60 bosons on Haldane's sphere at 2l = 9 with Coulomb repulsion

N = 60 bosons share the 10 orbitals of one Landau level on a sphere, a finite shell with l = 9/2. That is one flux quantum below the value 2l = (1/5) N − 2 of the Read–Rezayi ν = 5 state. With n_m the number of pairs of angular momentum 2l − m (m even), and Haldane's pseudopotentials V_m as coefficients,
H = 0.9762 n₀ + 0.3867 n₂ + 0.2999 n₄ + 0.2654 n₆ + 0.2508 n₈.
These are the rounded values for 1/r (in units of e²/εℓ) in the n = 0 Landau level, with r the chord in magnetic lengths ℓ and radius √(9/2). There is no neutralizing background. Bound the ground-state energy E.

Bounds are rounded outwards (lower ones down, upper ones up), and the certificate's constant down. Gaps come from the printed numbers.

The 5 numbers n_m ≥ 0 sum to 1770. Spread evenly over the pair states they give 973.74, the mean energy of all 5.7×10¹⁰ states. The occupations 8 0 0 29 0 0 0 0 23 0 of the L_z orbitals give E ≤ 845.61. An unrestricted condensate (80 ms) gives E ≤ 850.15. Gaps to the best upper bound are given as shares of the 128.13 gained below that mean.

Minimizing ⟨H⟩ over mean n_m, under conditions that every state obeys, bounds E from below. The rank-k density multipole has the square G_k = 60 + 2 Σ R_k(m) n_m ≥ 0, where the 6j symbol in R_k(m) = 10(−1)^m{9/2 9/2 9−m; 9/2 9/2 k} makes it a polynomial in x = (9 − m)(10 − m)/49.5 − 1: R₁ = x, R₂ = (99 x² + 2 x − 33)/64.
With G₁ alone, the minimum 641.09 has n₂ ≈ 1270.38 and n₄ ≈ 499.62, where R₁ ≈ 0.131, −0.394 and G₁ = 0. Dually, with rounded multipliers, every V_m ≥ 0.3649 + 0.1653 R₁, and Σ R_k n_m ≥ −30, so E ≥ 1770·0.3649 − 30·0.1653 ≥ 640.91.
With G₁ and G₂ alone, the minimum 785.20 has n₀ ≈ 264.79, n₂ ≈ 1097.94 and n₈ ≈ 407.27, where R₂ ≈ 0.545, −0.485, 0.879 and G₁ = G₂ = 0. Dually, again with rounded multipliers, every V_m ≥ 0.4558 + 0.4581 R₁ + 0.2668 R₂, so E ≥ 1770·0.4558 − 30·0.7249 ≥ 785.01.
With G₁, …, G₃ alone, the minimum 825.47 has n₀ ≈ 358.55, n₂ ≈ 814.05, n₄ = 798/13 and n₆ ≈ 536.01, where R₃ ≈ 0.294, −0.261, 0.451, 0.092 and G₁ = G₂ = G₃ = 0.
Each row gives the bound, and the multipole that its minimum violates most, both from unrounded n_m.
conditions | E ≥ | gap | worst multipole | time
G_k, k ≤ 1 | 641.09 | 160% | G₂ = −1460 | <1 ms
G_k, k ≤ 2 | 785.20 | 47% | G₃ = −975 | <1 ms
G_k, k ≤ 3 | 825.47 | 16% | all ≥ 0 | <1 ms
Onsager's choice, subtracting the potential's own multipole expansion, gives 808.32 (gap 29%).

A rounded certificate for the full linear program subtracts
0.2034 G₁ + 0.1205 G₂ + 0.0557 G₃
from H, leaving the constant −22.776000 and pair energies ≥ 0.479190. So E ≥ 1770·0.479190 − 22.776000 ≥ 825.39. The best trial state's excess of 20.22 over that sits, by unrounded values, in G₁ (40%), G₂ (31%), G₃ (26%) and n₈ (3%). The unrounded certificate, which isn't printed, proves the stronger 825.47.

In all, 825.47 ≤ E ≤ 845.61, with the lower bound from the unrounded certificate.

The mean n_m at each optimum, and the structure factor from all the unrounded n_m (uncertified):
m | x | spread evenly | linear program | best trial
0 | 0.82 | 611.45 | 358.55 | 395.79
2 | 0.13 | 482.73 | 814.05 | 739.95
4 | −0.39 | 354.00 | 61.38 | 146.59
6 | −0.76 | 225.27 | 536.01 | 467.60
8 | −0.96 | 96.55 | 0 | 20.07
G_k/60 for k = 1, …, 9, linear program: 0, 0, 0, 2.24, 20.64, 5.85, 0.11, 10.81, 6.38.
Best trial: 0.66, 0.85, 1.57, 3.02, 17.20, 6.03, 1.78, 10.01, 6.38.

Adding ⟨H⟩ ≤ 845.61 and extremizing each quantity proves that every ground state has 358.54 ≤ ⟨n₀⟩ ≤ 409.79, 556.62 ≤ ⟨n₂⟩ ≤ 824.24, ⟨G₅⟩ ≤ 1243.64 and G₁ ≤ 99.1. As L(L + 1) = 24.75 G₁, its angular momentum is L ≤ 49, out of a possible 270.